Boundary terms in a cluster bound for the extended Hubbard model on the square lattice with diagonal bonds at n = 1

Spin-½ electrons move on an infinite two-dimensional lattice. The bond vectors, in the lattice basis, are of two types:
  α (sides): (1,0), (0,1), with t = 1, V = −0.5
  β (diagonals): (1,1), (1,−1), with t = 0.25, V = −0.12
Each site has eight bonds.

  H = Σ_bonds [−t T_ij + V q_i q_j] + Σ_sites (U/2) q_i²,

with T_ij = Σ_σ (c†_iσ c_jσ + h.c.) and q_i = n_i − 1. Here U = 6. There is n = 1 electron per site, and e is the ground-state energy per site.

Take the cluster 00 01 02 10 11 12, with sites numbered 1 to 6 in that order. Sites are named by position, so 10 is the site at (1,0). Which equalities between the means of equivalent operators raise its lower bound on e most, starting from equal weights?

Bounds are rounded outwards (lower ones down, upper ones up). Gaps and percentages come from the printed numbers.

Averaging a ground state over the lattice's symmetries keeps its energy and gives equivalent terms equal means. So if a cluster operator h has the same total coefficient, for each type of term, as one cell of H − μ Σ q_i, then e = ⟨h⟩, which is at least the lowest level λ of h over all sectors of particle number and Sᶻ. Each bound has its own best μ, and a cluster's means refer to a mixture of the lowest states of h with the right density. The cluster has the bonds α 12 14 23 25 36 45 56, β 15 24 26 35. Equal weights give
  h = −(2/7)(T_12 + T_14 + T_23 + T_25 + T_36 + T_45 + T_56) − 0.125(T_15 + T_24 + T_26 + T_35) + 0.5(q_1² + q_2² + q_3² + q_4² + q_5² + q_6²) − (1/7)(q_1 q_2 + q_1 q_4 + q_2 q_3 + q_2 q_5 + q_3 q_6 + q_4 q_5 + q_5 q_6) − 0.06(q_1 q_5 + q_2 q_4 + q_2 q_6 + q_3 q_5) − μ[(1/6)(q_1 + q_2 + q_3 + q_4 + q_5 + q_6)],
and e ≥ −1.0472 at μ ≈ 0.00. The largest sector has 400 states. Some of the means that should agree are (uncertified)
  T_12 0.975, T_14 0.875, T_25 0.339;
  q_1 q_2 −0.081, q_1 q_4 −0.072, q_2 q_5 −0.017.

Upper bounds come from trial states. Uncorrelated sites, filled at random so as to minimize just the on-site terms, have energy 0. A Hartree–Fock state in a doubled cell (local spins up to 0.42, hardly any net spin) gives e ≤ −0.5580. Separate strips holding 3/4 of the bonds, in matrix-product states of bond dimension 120, give e ≤ −0.5436. A gap is the distance from a lower bound to −0.5580, relative to the energy 0.5580 gained over the uncorrelated sites.

If operators F and G are equivalent in the lattice, a multiple of F − G may be added to h, and the best one forces ⟨F⟩ = ⟨G⟩. Below, operators are averaged over the permutations generated by (1 3)(4 6) and (1 4)(2 5)(3 6). We write S_i for the spin at i, Y_ij = Σ_σ (c†_iσ c_jσ + h.c.)(n_i,−σ − n_j,−σ)² and S_ij = ½ c†_i σ c_j + h.c. (σ being the Pauli matrices). For the five types of operator whose means disagree most, among simple ones on up to three orbitals, imposing just the most violated relation gives
  T_12 − T_25, with mean 0.636: e ≥ −1.0218;
  Y_12 − Y_25, with mean 0.527: e ≥ −1.0256;
  S_2·S_5 − S_1·S_2, with mean 0.198: e ≥ −1.0340;
  q_2² T_45 − q_1² T_25, with mean 0.164: e ≥ −1.0238;
  S_2·S_15 − S_1·S_24, with mean 0.158: e ≥ −1.0326.
Each step below makes such trials and keeps the best, reoptimizing all coefficients. An arrow is a translation, and ~ another symmetry.
step | F | G | their sites | ⟨F⟩, ⟨G⟩ before | both after | lower bound | its rise as a share of the starting gap
1 | T_12 | T_25 | 00 01 ~ 01 11 | 0.975, 0.339 | 0.755 | −1.0218 | 5.2%
2 | q_2² T_14 | q_1² T_25 | 01 00 10 ~ 00 01 11 | 0.146, 0.074 | 0.112 | −1.0007 | 4.3%
3 | q_2² T_45 | q_1² T_45 | 01 10 11 ~ 00 10 11 | 0.127, 0.073 | 0.094 | −0.9930 | 1.6%
4 | Y_14 | Y_12 | 00 10 ~ 00 01 | 0.928, 0.615 | 0.671 | −0.9782 | 3.0%
5 | T_25 | T_14 | 01 11 → 00 10 | 0.811, 0.763 | 0.794 | −0.9649 | 2.7%
6 | q_1 q_4 | q_2 q_5 | 00 10 → 01 11 | −0.046, −0.068 | −0.057 | −0.9584 | 1.3%
7 | q_1 | q_2 | 00 → 01 | 0.010, −0.021 | 0.000 | −0.9565 | 0.4%
8 | q_1² S_2·S_5 | q_2² S_4·S_5 | 00 01 11 ~ 01 10 11 | −0.028, −0.049 | −0.043 | −0.9413 | 3.1%
9 | Y_25 | Y_14 | 01 11 → 00 10 | 0.681, 0.652 | 0.651 | −0.9390 | 0.5%

At step 8 the largest mismatch, 0.025 between S_2·S_5 and S_1·S_2, would have gained 0.0007, against 0.0152 for the one kept. Steps 2, 3, 4, 8 and 9 bring in operators that h did not contain. Rounded to three decimals, the final certificate, at μ = 0.46, adds to h
  0.351(T_12 − T_25) + 0.15(q_2² T_14 − q_1² T_25) + 0.542(q_2² T_45 − q_1² T_45) + 0.463(Y_14 − Y_12) + 0.024(T_25 − T_14) + 0.432(q_1 q_4 − q_2 q_5) + 0.141(q_1 − q_2) + 1.438(q_1² S_2·S_5 − q_2² S_4·S_5) + 0.147(Y_25 − Y_14).
With 0, 1, 2, … electrons the lowest levels are about 2.22, 1.22, −0.04, −0.59, −0.889, −0.908, −0.939, −0.88, −0.81, −0.44, 0.06, 0.72, 1.30. The proved minimum gives e ≥ −0.9390.

Optimizing the weights of H's terms imposes 6 relations and gives −0.9697. Whole families, with P_ij = c†_i↑ c†_i↓ c_j↓ c_j↑ + h.c., X_ij = Σ_σ (c†_iσ c_jσ + h.c.)(n_i,−σ − ½) and R_kij = c†_k↑ c†_k↓ (c_i↓ c_j↑ + c_j↓ c_i↑) + h.c., add to that:
family | more relations | lower bound | share of that gap closed
+ Y_ij | 2 | −0.9539 | 3.8%
+ q_k² S_i·S_j | 4 | −0.9585 | 2.7%
+ q_i² q_j² | 2 | −0.9623 | 1.8%
+ S_k·S_ij | 4 | −0.9645 | 1.3%
+ R_kij | 4 | −0.9645 | 1.3%
+ q_k T_ij | 4 | −0.9664 | 0.8%
+ q_k² T_ij | 4 | −0.9670 | 0.7%
+ P_ij | 2 | −0.9677 | 0.5%
+ X_ij | 4 | −0.9681 | 0.4%
+ S_i·S_j | 2 | −0.9690 | 0.2%
+ q_i q_j² | 4 | −0.9693 | 0.1%
+ the families on up to two orbitals together | 16 | −0.9461 | 5.7%
+ the families on up to three orbitals together | 41 | −0.9246 | 11%
The first eight families' largest mismatches at the optimized weights are Y_14 0.713 against Y_12 0.657; q_1² S_2·S_5 −0.029 against q_2² S_4·S_5 −0.046; q_1² q_4² 0.088 against q_1² q_2² 0.074; S_1·S_24 −0.023 against S_2·S_15 −0.081; R_124 0.138 against R_215 0.127; q_2 T_15 −0.130 against q_1 T_24 −0.147; q_2² T_45 0.143 against q_2² T_14 0.118; P_14 0.066 against P_12 0.058.
The families q_k S_i·S_j and q_k q_i q_j, with five relations in all, gain next to nothing alone and have no row. The last row took 1 s from a warm start, and the nine chosen relations reach 88% of its gain over their starting point.

The gap 0.3666 of the best bound splits among the terms of H by the difference of their uncertified means:
term | coefficient per site | mean in the bound | in the best trial state | part of the gap
q_i² | 3 | 0.2029 | 0.1429 | −0.180
T_ij on α bonds | −2 | 0.7971 | 0.5098 | 0.575
q_i q_j on α bonds | −1 | −0.0584 | −0.0325 | −0.026
T_ij on β bonds | −0.5 | 0.0013 | 0.0000 | 0.001
q_i q_j on β bonds | −0.24 | −0.0139 | −0.0021 | −0.003

Result: −0.9246 ≤ e ≤ −0.5580, a gap of 66%. The lower bound comes from adding the families on up to three orbitals together, by a separate certificate that is not shown.